Proving the ground-state spin of a dimer of corner-sharing t₂g ions with three electrons as Hund's coupling varies

The cluster has six orbitals and three electrons, with model parameters in eV:
- ions A and B: orbitals xz, yz and xy at ε = 0, with xz raised by 1; U = 1.5, J = 0.3
Each atom has Σ εᵢnᵢ + U Σ nᵢ↑nᵢ↓, plus Kanamori's (U − 5J/2)nᵢnⱼ − 2J Sᵢ·Sⱼ + J(c†ᵢ↑c†ᵢ↓cⱼ↓cⱼ↑ + h.c.) for each pair of its orbitals. The hopping −t Σσ (c†ᵢσ cⱼσ + h.c.) has t = 0.4 for A(xz)–B(xz) and A(yz)–B(yz).

Let H(λ) be this Hamiltonian with J multiplied by λ. E(S) is the finite model's lowest energy with three electrons and total spin S. Which spin is lowest at each point of 0.2 ≤ λ ≤ 1?

Lower bounds are rounded down (after a tiny safety margin that can shift even round values), intervals where the spin is proved are rounded inwards, and those that contain a crossing outwards. Percentages come from the printed intervals.

Values on a grid prove nothing in between, but each E is a minimum of functions linear in λ, and so is concave. It therefore lies above the chord through any two lower bounds, between their points, and below the straight line ⟨H(λ)⟩ of any one trial state, whose slope is that state's energy of the J terms per unit λ. The lower bounds below come from verified Cholesky factorizations (the numbers of multiplets are 70 for S = 1/2 and 20 for S = 3/2; 0.08 s in all), and the lines from the lowest state at each point, rounded upwards.

λ | E(1/2) ≥ | line above E(1/2) | E(3/2) ≥ | line above E(3/2)
0.2 | 0.7941 | 0.8981 − 0.519λ | 0.9199 | 1.1001 − 0.8999λ
0.6 | 0.5545 | 0.956 − 0.669λ | 0.5599 | 1.1001 − 0.8999λ
0.627 | 0.5363 | 0.9609 − 0.677λ | 0.5356 | 1.1001 − 0.8999λ
1 | 0.2661 | 1.0315 − 0.7653λ | 0.1999 | 1.1001 − 0.8999λ

The lines above E(1/2) from λ = 0.2 and 0.6 meet at λ ≈ 0.386, at a height of 0.6978. The rival chord, under E(3/2), is at 0.7525 there and clears both ends too, so S = 1/2 on that whole interval. The points were chosen one at a time, each near the middle of a long stretch that was still open. Using every interval's chords and the lines from its two ends, they decide this much:

point added | proved | share of the range left open
0.2 and 1 | S = 1/2 on (0.2, 0.529); S = 3/2 on (0.726, 1) | 25%
0.6 | S = 1/2 on (0.2, 0.622); S = 3/2 on (0.632, 1) | 1.3%
0.627 | S = 1/2 on (0.2, 0.6233); S = 3/2 on (0.6251, 1) | 0.23%

The doublet and the quartet cross somewhere in 0.6233 ≤ λ ≤ 0.6251. At λ = 0.627 their lines' slopes are −0.677 and −0.8999, so raising λ favours the quartet.